Random springs in a harmonic honeycomb lattice: the zero-point energy

Atoms of mass 1 (A) and 1/2 (B) on an infinite honeycomb lattice with alternating A and B atoms move in two dimensions. A spring along the unit vector d costs ½K(d·(x_i − x_j))², with K = 4 to first neighbours (3/2 springs per atom) and K = 1 to second neighbours (3 springs per atom). Independently, with probability 1/4, each spring has its stiffness multiplied by 4.
Bound the quantum ground-state energy per atom, e, with ħ = 1.

Bounds and ranges, including those in percent, are rounded outwards (lower ends down, upper ends up). Gaps and other percentages come from the printed bounds.

Let ξ = 1 or 4 be the factor on a spring's stiffness, so that ξ_k = ⟨ξᵏ⟩ = 7/4, 19/4, 67/4, 259/4. With D the force-constant matrix in mass-weighted coordinates, e = ½ tr √D per atom. This is 3.3977 to 3.3983 if every ξ = 1, and 6.7954 to 6.7965 if every ξ = 4. It is jointly concave in the ξ's and, as a trace norm, jointly convex in their square roots. By Jensen's inequality, the uniform crystal with ξ = 7/4 gives e ≤ 4.496, and that with ξ = 25/16 = ⟨√ξ⟩² gives e ≥ 4.247. The latter is also the energy of two pure domains, up to rounding.

At most μ₀ = 2 modes per atom can have ω > 0. The moments μ_k = tr Dᵏ per atom are sums over closed walks on the springs. Staying on one has the weight K(1/m_i + 1/m_j), and stepping to another at the same atom ±K/m times the cosine of their angle. Using one spring j times brings a factor ξ_j:
μ₁ = 27ξ₁ = 189/4
μ₂ = 246ξ₂ + 270ξ₁² = 15963/8
μ₃ = 2700ξ₃ + 6696ξ₁ξ₂ + (5859/4)ξ₁³ = 27836325/256
μ₄ = 31512ξ₄ + 92928ξ₁ξ₃ + (145455/4)ξ₂² + (155421/2)ξ₁²ξ₂ − (2433/2)ξ₁⁴ ≈ 6703847

Now 2e sums ω over the modes, and μ_k sums ω²ᵏ. By Hölder's inequality, e ≤ ½√(μ₀μ₁) ≤ 4.861 and e ≥ ½√(μ₁³/μ₂) ≥ 3.635. Polynomials that are nonnegative for ω ≥ 0 and have no odd power beyond ω, summed over the modes, do better:
(ω − 3)²(ω − 8)²(ω² + 22ω + 145) = ω⁶ − 170ω⁴ + 13465ω² − 63888ω + 83520 ≥ 0, so 127776e ≤ 83520μ₀ + 13465μ₁ − 170μ₂ + μ₃, or e ≤ 4.483.
ω(ω − 5)²(ω − 8)²(209ω³ + 5434ω² + 50441ω + 175760) = 209ω⁸ − 38802ω⁶ + 2673089ω⁴ − 102084800ω² + 281216000ω ≥ 0, so 562432000e ≥ 102084800μ₁ − 2673089μ₂ + 38802μ₃ − 209μ₄, or e ≥ 4.103.

Such polynomials with n double roots need the moments up to μ_2n, and the best roots are Gauss nodes. The moments are exact, from an expansion in the fluctuations of ξ with the listed number of terms.
n | μ_2n/μ_(2n−1) | terms | e ≥ | e ≤ | gap/upper bound | seconds from n − 1 to n
2 | 61.7 | 2454 | 4.118 | 4.473 | 7.9% | 0.005
3 | 68.2 | 39156 | 4.226 | 4.400 | 4.0% | 0.06
4 | 71.2 | 576102 | 4.289 | 4.376 | 2.0% | 2
In all, 4.289 ≤ e ≤ 4.376.

The random mixture lies 0.9% to 3.1% above two pure domains. At other probabilities, with n = 3 or the domains for the lower bound:
probability | μ₁ | μ₂ | e ≥ | e ≤ | excess over domains
0.1 | 35.1 | 1071.3 | 3.737 (domains) | 3.827 | at most 2.4%
0.5 | 67.5 | 3778.5 | 5.126 | 5.279 | 0.5% to 3.6%
0.75 | 87.75 | 5865.375 | 5.954 | 6.083 | 0.1% to 2.4%
0.9 | 99.9 | 7263.3 | 6.455 (domains) | 6.535 | at most 1.3%